The vertical singlet–triplet gap of 4-(dimethylamino)benzonitrile, by partitioning

4-(Dimethylamino)benzonitrile, C₉H₁₀N₂, has the SMILES CN(C)c1ccc(C#N)cc1, whose order numbers its heavy atoms. Its heavy atoms are held planar, with these (x, y, z) in Å and their images under x → −x and y → −y: C1 (0, −1.26, 2.33), N2 (0, 0, 1.60), C4 (0, 0, 0.22), C5 (0, 1.21, −0.52), C6 (0, 1.21, −1.91), C7 (0, 0, −2.63), C8 (0, 0, −4.05), N9 (0, 0, −5.22), H on C1 (0, −1.05, 3.40), H on C1 (0.89, −1.86, 2.10). The other hydrogens lie on the outer bisectors, with C–H = 1.09 Å. π means odd in x. Ĥ is the Coulomb Hamiltonian of 8 of its 14 valence π electrons (70 electrons in all are frozen) in 8 orbitals: π₄² π₅² π₆² π₇² of Hartree–Fock (RHF) in 6-31G, and the lowest 4 of the 6 virtual π combinations closest to the STO-3G space. Its rounded integrals define a finite-basis problem, not the continuum one. Energies are in mEh, with totals counted from E(RHF) = −455.332 Eh. The Fock levels are π₄ −481, π₅ −410 (29% on N2), π₆ −358 (26% each on C11 and C5), π₇ −292 (26% on N2), π₈ 176 (26% on C4), π₉ 218 (26% each on C10 and C6), π₁₀ 348 (30% on C8) and π₁₁ 469 (23% on C7). Percentages are uncertified weights of orbitals on atoms and, below, of vectors in excitations i → a of the RHF determinant (only the largest are listed). The active orbitals are then relaxed to minimize the mean energy of the two states below (CASSCF), and keep their names.

Bound G = E(triplet) − E(singlet) between the lowest states of each spin in these orbitals (labels in C₂v), from growing sets of perturbatively selected configurations. Bounds are rounded outwards. Widths are taken from the printed bounds; other table entries, intermediate steps and diagnostics use unrounded values.

As an exception, the bounds on G come from the printed bounds on the two energies. The Ritz bound U is rounded up.

Each set starts from the heaviest configuration in its spin's lowest state, as found by an untimed diagonalization. The kept configurations give a Ritz bound U, with residual r. Replacing Ĥ's block among the others by anything smaller gives a lower bound, as a small Schur complement. Two choices are a flat floor q, and a scaled diagonal U + κ(D − U), with D each configuration's mean energy. The best q and κ are found from that whole block, and proved by Cholesky factorizations. For small r, the scaled bound is usually about U − e₂/κ, where e₂ = Σr²/(D − U) is the second-order correction.

The singlet (924 ¹A₁ states) starts from RHF's occupations. Its largest second-order terms are 11.1 (π₆² → π₉²), 8.84 (π₆ π₇ → π₈ π₉) and 4.31 (π₇² → π₈²). With a residual norm of 228.46 and q = 166, the flat bound is 83.59 − √(82.41² + 228.46²) ≈ −159.3.
kept | ms | U | ‖r‖ | q | flat bound | e₂ | κ | scaled bound | state that limits κ
1 | 380 | 1.2 | 228 | 166 | −159.3 | 65.6 | 0.36 | −123.0 | 22% π₇² → π₈²
5 | 340 | −21.0 | 200 | 179 | −146.0 | 40.6 | 0.42 | −102.2 | 17% π₅ π₇ → π₈²
20 | 380 | −39.3 | 162 | 190 | −127.2 | 24.2 | 0.48 | −86.8 | 34% π₇ → π₈
68 | 370 | −61.9 | 82.8 | 380 | −80.7 | 4.58 | 0.54 | −71.6 | 5.6% π₅² π₇ → π₉² π₁₀
179 | 400 | −65.5 | 50.7 | 397 | −72.0 | 1.47 | 0.58 | −68.3 | 7.3% π₅² π₇ → π₉² π₁₀
417 | 750 | −66.92 | 23.3 | 427 | −68.21 | 0.279 | 0.66 | −67.38 | 11% π₅² π₇ → π₉² π₁₀
With 179 kept, the scaled bound is 1.1 under the uncertified −67.227, and the flat one 4.8. Plain U − e₂ is no bound: with 1 kept it gives −64.4, above that −67.227.

The triplet (1176 ³A₁ states) starts from π₇ → π₈. Left outside is a state that is 87% π₆ → π₉, too low for a useful κ. With a residual norm of 232.54 and q = 117, the flat bound is 144.21 − √(27.21² + 232.54²) ≈ −90.0.
kept | ms | U | ‖r‖ | q | flat bound | e₂ | κ | scaled bound | state that limits κ
1 | 540 | 171.5 | 233 | 117 | −90.0 | – | – | – | 87% π₆ → π₉
6 | 1500 | 140.5 | 209 | 272 | −15.2 | 60.3 | 0.33 | 21.6 | 31% π₄ → π₈
23 | 1200 | 119.9 | 184 | 379 | 22.2 | 34.9 | 0.43 | 49.4 | 19% π₄ π₇ → π₈²
88 | 870 | 98.7 | 139 | 416 | 34.6 | 18.0 | 0.51 | 61.5 | 12% π₄ π₇ → π₈²
220 | 760 | 82.2 | 76.4 | 470 | 64.3 | 4.02 | 0.58 | 74.5 | 5.8% π₄ π₅ π₇ → π₉² π₁₀
534 | 1500 | 78.3 | 35.7 | 863 | 76.4 | 0.723 | 0.65 | 77.0 | 6.1% π₄ π₇² → π₉² π₁₀
With 220 kept, the scaled bound is 2.9 under the uncertified 77.392, and the flat one 13. Plain U − e₂ is no bound: with 6 kept it gives 80.2, above that 77.392. Ignoring the signs outside the kept 220, as Gershgorin's discs do, would cut κ from 0.58 to −0.79.

Factorizations show that no other symmetry of either spin in this space falls below its bound. Row by row, with the better lower bound, G lies in [−91.2, 294.5], [42.6, 242.7], [88.7, 206.7], [123.4, 170.3], [140.0, 150.5] and [143.92, 145.68]. The last is [3.916, 3.965] eV, with a width of 1.2% of the uncertified |G| = 144.6 mEh. In this space the singlet is lower, as row 2 is the first to show.